Six quantum particles joined as a network of 14 bonds: bounds from springs

Six distinguishable particles of mass 1, except that number 6 has mass 10, move in the two-dimensional continuum at zero total momentum. They are bonded along 12, 13, 15, 16, 23, 24, 25, 26, 34, 35, 36, 45, 46, 56, and H = Σpᵢ²/2mᵢ + Σ_bonds v(r), with ħ = 1. Bound the ground-state energy E for v = −1/r and v = r.

Bounds are rounded outwards (lower ones down, upper ones up), and the constants in their formulas in the safe direction. Percentages come from the printed numbers.

If the kinetic energy is at least Σap², with each p conjugate to its bond, then E is at least the sum of the lowest levels e(a) of ap² + v. The naive split divides each particle's 1/2m equally among its bonds. Any springs kr²/2 on the bonds give a split that wastes nothing: if their ground state has ⟨r²⟩ = D on a bond, then a = kD²/2 and p = Σₗ⟨rₗ·r⟩pₗ/⟨r²⟩ (optimized Hall–Post). In the tables D, a and e are rounded down in turn, and sums count each bond of a row. For k = 1 the normal modes' z = ω² solve (2z − 3)(z − 4)(z − 6)³ = 0, and are 1.50, 4, 6, 6, 6, so Σω = ΣD ≈ 10.57.
bonds | naive a | D | a
12, 13, 15, 24, 34, 45 | 1/8 + 1/10 = 9/40 | 0.86237 | 0.37184
16, 46 | 1/8 + 1/100 = 27/200 | 0.61742 | 0.19060
23, 25, 35 | 1/10 + 1/10 = 1/5 | 0.81649 | 0.33332
26, 36, 56 | 1/10 + 1/100 = 11/100 | 0.57154 | 0.16332

For v = −1/r, scaling gives e(a) = −1/a. The best springs obey k ∝ 1/D^(3/2), solved by iteration (0.04 s) and rounded.
bond | naive e | e at k = 1 | tuned k | D | a | e
12 (×6) | −4.445 | −2.690 | 0.45 | 1.1702 | 0.3081 | −3.246
16 (×2) | −7.408 | −5.247 | 0.83 | 0.7717 | 0.2471 | −4.047
23 (×3) | −5.000 | −3.001 | 0.5 | 1.0846 | 0.2940 | −3.402
26 (×3) | −9.091 | −6.123 | 1 | 0.6841 | 0.2339 | −4.276
Summing over bonds gives E ≥ −83.759 (naive), −54.006 (k = 1) and −50.604 (tuned k). Parabolas α + 9.7 kr²/2 that touch v lie above it, so envelope theory gives Σα + Σω ≤ −37.935 + 8.121 × √9.7, and E ≤ −12.642. A Gaussian with variances sD has ⟨H⟩ ≤ 2.0301/s − 17.960/√s, so E ≤ −39.722 at s = 0.0511. Write it as exp(−ρ²/4s). Any function of this hyperradius ρ sees at most −0.81204∇² − 52.406/ρ in 10 dimensions, the operator that reproduces those terms, so E ≤ −41.754. A sum of 50 Gaussians reaches −44.358 (8.6 s).
Thus −50.604 ≤ E ≤ −44.358. Relative to the best upper bound, the three splits fall short by 89%, 22% and 14%, and the envelope misses by 72%. Tuning the springs closes 35% of the gap left at k = 1.

For v = r, scaling gives e(a) ≥ 1.73721 a^(1/3). The best springs obey k ∝ 1/√D, solved by iteration (0.05 s) and rounded.
bond | naive e | e at k = 1 | tuned k | D | a | e
12 (×6) | 1.056 | 1.24921 | 0.8 | 0.94272 | 0.35548 | 1.23062
16 (×2) | 0.891 | 0.99975 | 0.96 | 0.65574 | 0.20639 | 1.02663
23 (×3) | 1.015 | 1.20449 | 0.82 | 0.88910 | 0.32410 | 1.19328
26 (×3) | 0.832 | 0.94958 | 1 | 0.60205 | 0.18123 | 0.98309
Summing over bonds gives E ≥ 13.659 (naive), 15.95697 (k = 1) and 15.96609 (tuned k). Parabolas α + 1.4 kr²/2 that touch v lie above it, so envelope theory gives Σα + Σω ≤ 5.801 + 9.778 × √1.4, and E ≤ 17.371. A Gaussian with variances sD has ⟨H⟩ ≤ 2.4444/s + 15.794 √s, so E ≤ 16.026 at s = 0.458. Functions of its hyperradius see at most −0.97776∇² + 5.1208 ρ in 10 dimensions, so E ≤ 16.009. A sum of 50 Gaussians reaches 15.997 (14 s).
Thus 15.96609 ≤ E ≤ 15.997. Relative to the best upper bound, the three splits fall short by 15%, 0.25% and 0.19%, and the envelope misses by 8.6%. Tuning the springs closes 23% of the gap left at k = 1.